Local-energy lower bounds in the triplet M = 0⁺ sector of charges −1, −1, +3 with masses 1, 1, ∞ in a plane

Particles 1, 2 and 3 have charges −1, −1, +3 and masses 1, 1, ∞, and move in a continuous plane, with 1/r potentials. The first two are identical, with spin ½. With ħ = 1,
H = p₁²/2 + p₂²/2 − 3/r₁ − 3/r₂ + 1/r₁₂,
where r₁ and r₂ are measured from particle 3.
The triplet M = 0⁺ sector has angular momentum 0, even parity under reflection and antisymmetry in the positions of 1 and 2. Its continuum starts at E∞ = −18, the 1s energy of the pair (1, 3). Bound the bottom E₁ of its spectrum from below without knowing any higher level, with gaps relative to the binding energy B = E∞ − E₁.

Bounds and the final range are rounded outwards (lower ends down, upper ends up). Gaps come from the printed numbers.

Barta's inequality. Exchange symmetry forces a node on r₁ = r₂. Take φ = N exp(−S) with N = (r₂² − r₁²), which needn't be normalizable. Writing ψ = φf gives ⟨H⟩ = ∫ |φ|² Σᵢ|∇ᵢf|²/(2mᵢ) + ⟨Hφ/φ⟩, so E₁ is at least the infimum of the local energy Hφ/φ = V + Σᵢ(ΔᵢS − |∇ᵢS|² + 2∇ᵢS·∇ᵢN/N)/(2mᵢ), as the kinetic energy annihilates N. The poles of the potential V cancel if S's slope in each distance is exactly that pair's reduced mass times its attraction, divided by ½ (in a plane) plus the order of N's zero where that pair meets, here 1 × 3/0.5 and −0.5 × 1/1.5. That gives S₀ = 6r₁ + 6r₂ − (1/3)r₁₂ and, with θᵢ the angle at particle i,
Hφ/φ = −325/9 + 2 cos θ₁ + 2 cos θ₂ + 12/(r₁ + r₂),
whose last term is positive and vanishes far out. The rest is least on a straight line, since a stationary triangle would need all three cosines' coefficients to share a strict sign. With particle 1, 2 or 3 in the middle it is −325/9, −325/9 or −289/9, so E₁ ≥ −325/9. Dropping the repulsion gives −20, which is better. From above, 142 Hylleraas terms give E₁ ≤ −19.0541, which sets the scale B ≈ 1.054.

Cubic corrections. Take S = S₀ + P/(ℓ² + r₁² + r₂²) with ℓ = 2, where the cubic P leaves those slopes unchanged wherever two particles meet. Hφ/φ is concave in P, so the best P solves a convex problem. Its terms were dropped one at a time, always the one least missed on a sample of triangles. The table admits them in the reverse order, and gives the best bound so far:
term added | E₁ ≥ | gap/B
(r₁³ + r₂³) | −28.78 | 9.2
[r₁r₂(r₁ + r₂ − r₁₂) + r₁₂(r₁² + r₂²)/2] | −26 | 6.6
(r₁ + r₂)(r₁r₂ − r₁₂²) | −22.94 | 3.7
r₁₂² | −22.34 | 3.1
r₁₂³ | −22.29 | 3.1
(r₁² + r₂²) | −22.29 | 3.1
With all the terms, ℓ = 0.1 gives −25.41, ℓ = 0.3 gives −24.58 and ℓ = 0.7 gives −23.35.

Certificates. Clearing denominators turns Hφ/φ − E into a polynomial of degree 12, and its Bernstein coefficients are checked to be nonnegative on boxes of size and shape that cover all triangles, however large. With P's coefficients rounded, which can cost a little,
P = −3.6(r₁³ + r₂³) proves E₁ ≥ −28.78;
P = −3.8(r₁³ + r₂³) − 1.3[r₁r₂(r₁ + r₂ − r₁₂) + r₁₂(r₁² + r₂²)/2] proves E₁ ≥ −26.01;
P = 0.3r₁₂² − 4.1(r₁³ + r₂³) − 0.27(r₁ + r₂)(r₁r₂ − r₁₂²) − 1.6[r₁r₂(r₁ + r₂ − r₁₂) + r₁₂(r₁² + r₂²)/2] proves E₁ ≥ −22.36. On a few triangles, the local energy of S₀ compares as follows with that for the last P, whose three parts use the unrounded slopes:
r₁, r₂, r₁₂ | Hφ/φ for S₀ | S's three slopes | V | terms linear in S | quadratic term | Hφ/φ
0.7, 1.4, 0.7 | −30.4 | 4.62, 2.55, −0.206 | −5.0 | 1.5 | −14.4 | −17.9
0.7, 1.4, 1.4 | −28.1 | 4.77, 2.42, −0.0177 | −5.7 | 2.1 | −14.3 | −17.9
0.7, 3.5, 4.2 | −29.3 | 6.12, 0.491, 0.0116 | −4.9 | 4.0 | −18.9 | −19.8
1.4, 2.1, 2.8 | −29.6 | 3.88, 1.59, 0.301 | −3.2 | −1.3 | −10.1 | −14.6
1.4, 7, 7 | −32.5 | 6.11, 0.914, −0.136 | −2.43 | 2.07 | −18.91 | −19.27
2.1, 2.8, 3.5 | −30.9 | 3.45, 1.63, 0.342 | −2.214 | −1.312 | −8.549 | −12.075

What holds the cubic bound down at ℓ = 2. The dual optimum (uncertified) is a distribution over the triangles where Hφ/φ is least, here with r₁ ≤ r₂. Each row merges nearby triangles and shows the heaviest:
weight | r₁, r₂, r₁₂
52% | infinitely large, as ≈ 0 : 1.00 : 1.00 (flat)
43% | 7.8, 28.6, 36.4 (flat)
5% | 0.06, 1.16, 1.10 (flat)
< 1% | all others

Higher degrees. Take S = S₀ + P/(ℓ² + r₁² + r₂²)ⁿ, with P of degree 2n + 1 and ℓ from a coarse scan:
n | coefficients | ℓ | E₁ ≥ | gap/B | seconds
1 | 6 | 2 | −22.29 | 3.1 | 0.5
2 | 23 | 2 | −19.341 | 0.27 | 1
3 | 55 | 1 | −19.1259 | 0.068 | 7
4 | 106 | 1 | −19.0654 | 0.011 | 50
So −19.0654 ≤ E₁ ≤ −19.0541. The binding energy lies between 1.0541 and 1.0654.